Bounds on ground-state correlations in the Kondo lattice model on the distorted diamond chain at n = 1

Spin-½ electrons move on an infinite one-dimensional lattice with sites A, B and C in each cell. Each site i also has a localized spin ½, labelled i′. Each cell's bonds, with the far end's cell offset in brackets, are of two types:
  α (strong sides): A–B, C–A(1), with t = 1
  β (weak sides): A–C, B–A(1), with t = 0.8
Coordination numbers are 4 for A, and 2 for B and C.

  H = −Σ_bonds t T_ij + Σ_sites J_K S_i·S_i′,

with T_ij = Σ_σ (c†_iσ c_jσ + h.c.), q_i = n_i − 1 and S_i the spin at i. Here J_K = −2. There is n = 1 electron per site, and e is the ground-state energy per site. What can be proved about ⟨S(A0)·S(A0′)⟩ and ⟨q(B0)²⟩ and about other local means, in any ground state averaged over the translations and point symmetries of H? Sites are named by position, so B1 is site B of cell 1.

Bounds and proved ranges are rounded outwards (lower ends down, upper ends up). Percentages and ratios come from the printed numbers.

Averaging also over spin rotations and the particle–hole symmetry changes none of the means bounded here. The state's expectation values (moments) have the given density, and obey four more kinds of constraint. Minimizing and maximizing a mean over all symmetric moments that do so is a semidefinite program, whose dual certifies the range.

Positivity: ⟨O†O⟩ ≥ 0 for every O on one bond, and for all linear combinations of the following. Operators are taken from windows: those of radius 0 to 3, counted in bonds, around the site B0 hold 1, 3, 8 and 10 sites. The largest supplies c_i; {b_i, S_i′ c_i}. That of radius 1 supplies S_i; {n_i, n_i², S_i S_i′}; c_i c_i; c†_i c_j; c_i c_j; q_i c_j; S_i c_j; c†_i c_j c_j; S_i S_j; c†_i c_j c_k; S_i c_l; q_i c_l; S_i b_j; q_i q_j c_k. Here a pair i, j is a bond; a triple i, j, k is any three connected sites; l is two bonds from i; b_iσ = (2n_i,−σ − 1)c_iσ. Adjoints and all spin components are included, and an index may be primed. These involve 700 moments and give e ≥ −1.3881.

Energy: a ground state lies below every trial state. Uncorrelated sites, filled at random so as to minimize just the on-site terms, have energy −0.5. A Fermi sea among frozen local spins (a net spin of 0.33 per site) gives e ≤ −1.3332. Matrix-product states of bond dimension 16, 40 and 100 give e ≤ −1.3369, −1.3470 and −1.3479, the last with Sᶻ = 1 per cell. So the moments' energy is held below −1.3479.

Stationarity: ⟨[H, O]⟩ = 0 for every number-conserving O. A search among O of low degree gave 23 independent equations with no new moments, raising the bound to −1.3873.

Stability: the state is a ground state of H − μN for some chemical potential μ, so ⟨O†[H − μN, O]⟩ ≥ 0. This is imposed for linear combinations of one-site operators from the window of radius 1. Particle–hole symmetry allows μ = 0, so they may add or remove particles. For Hermitian O it is the sum rule ⟨[O, [H, O]]⟩ ≥ 0:
  O = q(A0) gives 2⟨T(A0,B0)⟩ + 1.6⟨T(A0,C0)⟩ ≥ 0;
  O = Sᶻ(A0) gives (4/3)⟨S(A0)·S(A0′)⟩ + 0.5⟨T(A0,B0)⟩ + 0.4⟨T(A0,C0)⟩ ≥ 0.

The table has the proved ranges as constraints are added, and then as some are weakened again.
constraints | ⟨S(A0)·S(A0′)⟩ | ⟨q(B0)²⟩ | seconds
single bonds and energy | −0.518 to 0.239 | 0.043 to 0.915 | <0.1
positivity and energy | 0.028 to 0.169 | 0.168 to 0.434 | 1
+ stationarity | 0.032 to 0.150 | 0.221 to 0.426 | 1
+ stability | 0.054 to 0.150 | 0.221 to 0.426 | 1
all four, with the mean-field ceiling −1.3332 | 0.047 to 0.155 | 0.214 to 0.472 | 1
no energy ceiling | 0.022 to 0.201 | 0.133 to 0.690 | 1
no energy ceiling and no stability | −0.686 to 0.250 | 0.000 to 1.000 | 1
For ⟨S(A0)·S(A0′)⟩, stationarity narrows the range by 16%, and stability then narrows it by 19%. With no ceiling it is 1.9 times as wide, and there stability cuts 81% of the range. For ⟨q(B0)²⟩, stationarity narrows the range by 23%. With no ceiling it is 2.7 times as wide, and there stability cuts 44% of the range.

With all constraints, and P_ij = c†_i↑ c†_i↓ c_j↓ c_j↑ + h.c., the proved ranges are these, beside uncertified values.
mean | bonds apart | proved range | best trial state | mean field
⟨q(B0)²⟩ | 0 | 0.221 to 0.426 | 0.273 | 0.269
⟨q(A0)²⟩ | 0 | 0.342 to 0.575 | 0.434 | 0.436
⟨T(B0,A1)⟩ | 1 | 0.398 to 0.988 | 0.637 | 0.660
⟨T(A0,B0)⟩ | 1 | 0.760 to 1.246 | 1.059 | 1.043
⟨S(A0)·S(A0′)⟩ | 0 | 0.054 to 0.150 | 0.107 | 0.090
⟨S(B0)·S(B0′)⟩ | 0 | 0.143 to 0.188 | 0.173 | 0.170
⟨S(B0)·S(A1)⟩ | 1 | −0.244 to 0.053 | −0.096 | −0.102
⟨S(A0′)·S(B0′)⟩ | 1 | −0.663 to 0.247 | −0.334 | −0.250
⟨S(B0′)·S(A1′)⟩ | 1 | −0.661 to 0.250 | −0.275 | −0.250
⟨S(A0)·S(B0)⟩ | 1 | −0.271 to −0.018 | −0.170 | −0.163
⟨S(A0)·S(A1)⟩ | 2 | −0.120 to 0.098 | 0.029 | 0.034
⟨q(A0) q(B0)⟩ | 1 | −0.252 to 0.001 | −0.138 | −0.136
⟨q(B0) q(A1)⟩ | 1 | −0.198 to 0.078 | −0.051 | −0.054
⟨q(A0) q(A1)⟩ | 2 | −0.194 to 0.200 | −0.007 | −0.007
⟨P(A0,B0)⟩ | 1 | 0.004 to 0.236 | 0.138 | 0.136
⟨P(B0,A1)⟩ | 1 | −0.072 to 0.185 | 0.051 | 0.054

The sign of the spin correlation is antiferromagnetic for ⟨S(A0)·S(B0)⟩, and ferromagnetic for ⟨S(A0)·S(A0′)⟩ and ⟨S(B0)·S(B0′)⟩, and left open for ⟨S(B0)·S(A1)⟩, ⟨S(A0′)·S(B0′)⟩, ⟨S(B0′)·S(A1′)⟩ and ⟨S(A0)·S(A1)⟩. The ranges exclude none of the mean-field values. The energy itself is known to 4.6% of the 0.8479 gained over the uncorrelated sites: −1.3873 ≤ e ≤ −1.3479.